Two-mode Dicke model of 20 + 4 qubits with a diamagnetic term

Qubits with Pauli matrices X, Y, Z form groups of N = 20 and 4, and Σₛ sums over group s. They couple to two untruncated modes through q = a + a†, q′ = b + b† and yₛ = ΣₛXᵢ/√Nₛ. In units of a's quantum,
H = a†a + b†b + 0.25Σ₁Zᵢ + 0.75Σ₂Zᵢ + 0.1q² + 0.5qy₁ + 0.6qy₂ − 0.2q′y₁ + 0.5q′y₂.
Enclose the ground energy E over all spin sectors, and ⟨q²⟩.

Bounds are rounded outwards (lower ones down, upper ones up), and product states' energies are rounded up. Gaps come from the printed numbers.

With |A|² = A†A, a†a = |a − a†|²/4 + q²/4 − 1/2, so the commuting coordinates x = (q, q′, y₁, y₂) have the potential xᵀKx/4, with K = [1.4, 0, 1, 1.2; 0, 1, −0.4, 1; 1, −0.4, 0, 0; 1.2, 1, 0, 0]. The qubits' splittings are Δ = 0.5, 1.5. If each group were an oscillator (Holstein–Primakoff), the squared frequencies would be the eigenvalues of diag(1, 1, 0.5, 1.5)(K + diag(0, 0, 0.5, 1.5)), so z⁴ − 4.9z³ + 3.7225z² + 2.242z − 0.0117 = 0 and z ≈ −0.392, 0.00517, 1.54, 3.75. A negative root means that ⟨X⟩ = 0 is unstable at large N, so there is no estimate. A product state with ⟨X⟩ = 0.885, 0.872, and each mode in its best Gaussian state, gives E ≤ −10.2488. Ritz's method on 18480 permutation-symmetric states about it gives E ≤ −10.3140, a gain of C ≈ 0.0652.

From below, subtract |A|²/4 for one operator A on each mode and each qubit, as if the ground state were a Gaussian in x.
For a: A = (a − a†) + 1.114q − 0.037q′ + 0.902y₁ + 0.695y₂. Its commutator leaves (1.114 − 1)/2 = 0.057.
For b: A = (b − b†) − 0.037q + 0.954q′ − 0.277y₁ + 0.617y₂. Its commutator leaves (0.954 − 1)/2 = −0.023.
For a qubit of group 1: A = −icY + 1.035(X − y₁/√20) + (0.226q − 0.069q′ + 0.32y₁ − 0.148y₂)/√20. Its own X has the weight 1.035 + (0.32 − 1.035)/20 = 0.99925, so c = 0.5/0.99925 ≈ 0.50038 makes the commutator supply 0.25Z. In the sum over the group, Σ(X − y/√N)² = N − y² and its cross terms cancel, so the group costs 20(c² + 1.035²)/4 ≤ 6.6081.
For a qubit of group 2: A = −icY + 1.76(X − y₂/√4) + (0.323q + 0.287q′ − 0.275y₁ + 1.486y₂)/√4. Its own X has the weight 1.76 + (1.486 − 1.76)/4 = 1.6915, so c = 1.5/1.6915 ≈ 0.88679, and the cost is 4(c² + 1.76²)/4 ≤ 3.884.
Let W's rows be the linear forms in x that end each A. What is left of K is
K + diag(0, 0, 1.035², 1.76²) − WᵀW = [0.00223, −0.000591, 0.001428, 0.002069; −0.000591, 0.001385, −0.001363, 0.000403; 0.001428, −0.001363, 0.002867, 0.000029; 0.002069, 0.000403, 0.000029, 0.003786].
That is positive semidefinite, with the nonzero pivots 0.0022, 0.0012, 0.0012, 8.9e-4, so E ≥ 0.057 − 0.023 − 6.6081 − 3.884 = −10.4581.

With more digits, and with parts of W left out:
restriction | lower bound | gap/C | time
no x in the modes' A (adiabatic) | −11.341 | 16 | 10 ms
W diagonal | −11.578 | 19 | 10 ms
no q or q′ in the qubits' A | −10.545 | 3.5 | 10 ms
no y in the modes' A | −10.965 | 10 | 10 ms
no restriction | −10.4523 | 2.1 | 10 ms

Re-optimized squares give H + 0.05q² ≥ −9.6601 and H − 0.05q² ≥ −11.5997. Subtracting E ≤ −10.314 and dividing shows 13.078 ≤ ⟨q²⟩ ≤ 25.714 in the ground state, where a's vacuum has 1.

With one thing changed, and C taken afresh in each row:
change | product state's ⟨X⟩ | its energy | oscillator estimate | E | gap/C
mode–qubit couplings × 0.25 | 0, 0 | −7.908392 | −7.932034 | [−7.931971, −7.931944] | 0.0011
× 0.5 | 0, 0 | −7.90839 | −8.01601 | [−8.01431, −8.01359] | 0.0068
× 0.75 | 0.552, 0.518 | −8.027 | unstable | [−8.312, −8.262] | 0.21
× 1.5 | 0.979, 0.976 | −19.751 | unstable | [−19.861, −19.766] | 6.3
× 2 | 0.993, 0.992 | −34.1598 | unstable | [−34.2269, −34.1652] | 11
each N × 4 | 0.885, 0.872 | −41.270 | unstable | [−41.469, −41.331] | 2.3
each N × 20 | 0.885, 0.872 | −206.718 | unstable | [−206.915, −206.778] | 2.3